Sn–H stretches of fluorostannane with 2 quanta

In fluorostannane (SMILES [F][SnH3]), take 3 Sn–H bonds that share their Sn atom, and no other motion. With Δrᵢ a bond's extension and Morse parameters a = 1.32 Å⁻¹, let xᵢ = aᵢΔrᵢ ∈ ℝ, pᵢ = −i∂/∂xᵢ and yᵢ = 1 − exp(−xᵢ). Masses, angles and B3LYP/def2-SVP force constants, rounded, give in cm⁻¹

H = 29.4(p₁² + p₂² + p₃²) − 0.19(p₁p₂ + p₁p₃ + p₂p₃) + 31600(y₁² + y₂² + y₃²) − 100(y₁y₂ + y₁y₃ + y₂y₃).

With eigenvalues E₀ ≤ E₁ ≤ … counted by multiplicity, enclose the cluster E₄ to E₉, in which the bonds share 2 quanta. All claims are about this model, not about experiment.

Bounds, including derived ones and the highest Ritz value, are rounded outwards (lower ones down, upper ones up), and the fraction paid for each cross term is rounded up. Percentages come from the printed numbers.

Uncoupled, the Morse levels are 1927.734(v + ½) − 29.4(v + ½)². In products of those states the cluster's diagonal energies are 6548.4 for |200⟩, |020⟩, |002⟩; 6607.1 for |110⟩, |101⟩, |011⟩. Moving one quantum gives elements such as ⟨200|H|110⟩ = −6.1 and ⟨110|H|101⟩ = −4.4; for harmonic bonds 1 and 2 with a single quantum it would be −0.095·32.78 − 50/32.78 = −4.6, where 32.78 is √(31600/29.4). The eigenvalues of this block are the usual local-mode estimate, and are not bounds.

To count levels, pay for each cross term out of its two squares (2|ab| ≤ a² + b²). That leaves 0.992 of the pᵢ² terms and 0.996 of the yᵢ² terms, so H is at least a sum of Morse oscillators with levels 1916.164(v + ½) − 29.1648(v + ½)². It gives E₄ ≥ 6509.7, which is 35.6 too low. But it has just 10 states with at most 2 quanta, and the lowest of the others, |003⟩, proves E₁₀ ≥ 8250.8.

That is 1639 above the highest Ritz value in those 10 products, 6612.09, so Temple's inequality, with that Ritz vector's variance, gives E₉ ≥ 6612.07. For the other levels it would divide by spacings inside the cluster. Lehmann's method needs only the outer gap: if (H − λ)(H − 8250.8) is negative on a j-dimensional space, then E_(10−j) > λ. The table gives the distance between Lehmann's and Ritz's bounds before rounding (but with their floating-point margins), for three levels and for the widest in the cluster, which is also given relative to the cluster's spread of 66.8.

quanta in the basis | functions | E₀ | E₄ | E₉ | widest | widest/spread | time
≤ 2 | 10 | 8.3×10⁻⁵ | 0.011 | 0.011 | 0.022 | 0.033% | 50 ms
≤ 4 | 35 | 4.0×10⁻⁷ | 0.0012 | 0.00069 | 0.0012 | 0.0018% | 60 ms
≤ 6 | 84 | 7.3×10⁻⁸ | 1.0×10⁻⁵ | 5.1×10⁻⁶ | 1.0×10⁻⁵ | 1.5×10⁻⁵% | 100 ms
≤ 8 | 165 | 8.7×10⁻⁸ | 1.7×10⁻⁷ | 1.0×10⁻⁷ | 1.7×10⁻⁷ | 2.5×10⁻⁷% | 400 ms

The best enclosures are 2869.47970 ≤ E₀ ≤ 2869.47971 and the following. The last column is the Ritz state's weight on products with all quanta in one bond, uncertified.

level | enclosure | block's eigenvalue | which is | weight
E₄ | [6545.26809, 6545.26810] | 6545.27286 | too high | 0.95
E₅, E₆ | [6547.90391, 6547.90392] | 6547.91203 | too high | 0.99
E₇ | [6601.02911, 6601.02912] | 6601.03893 | too high | 0.05
E₈, E₉ | [6612.07970, 6612.07971] | 6612.08638 | too high | 0.01

The same calculation encloses the lower clusters. The lowest 3 levels of a cluster span [13.284, 13.285] with 1 quantum and [2.6358, 2.6359] with 2. So for these Sn–H bonds the span provably shrinks from 1 to 2 quanta.

Gaps and ratios use the printed bounds unless stated. Intermediate decimals and uncertified values are each rounded from full precision.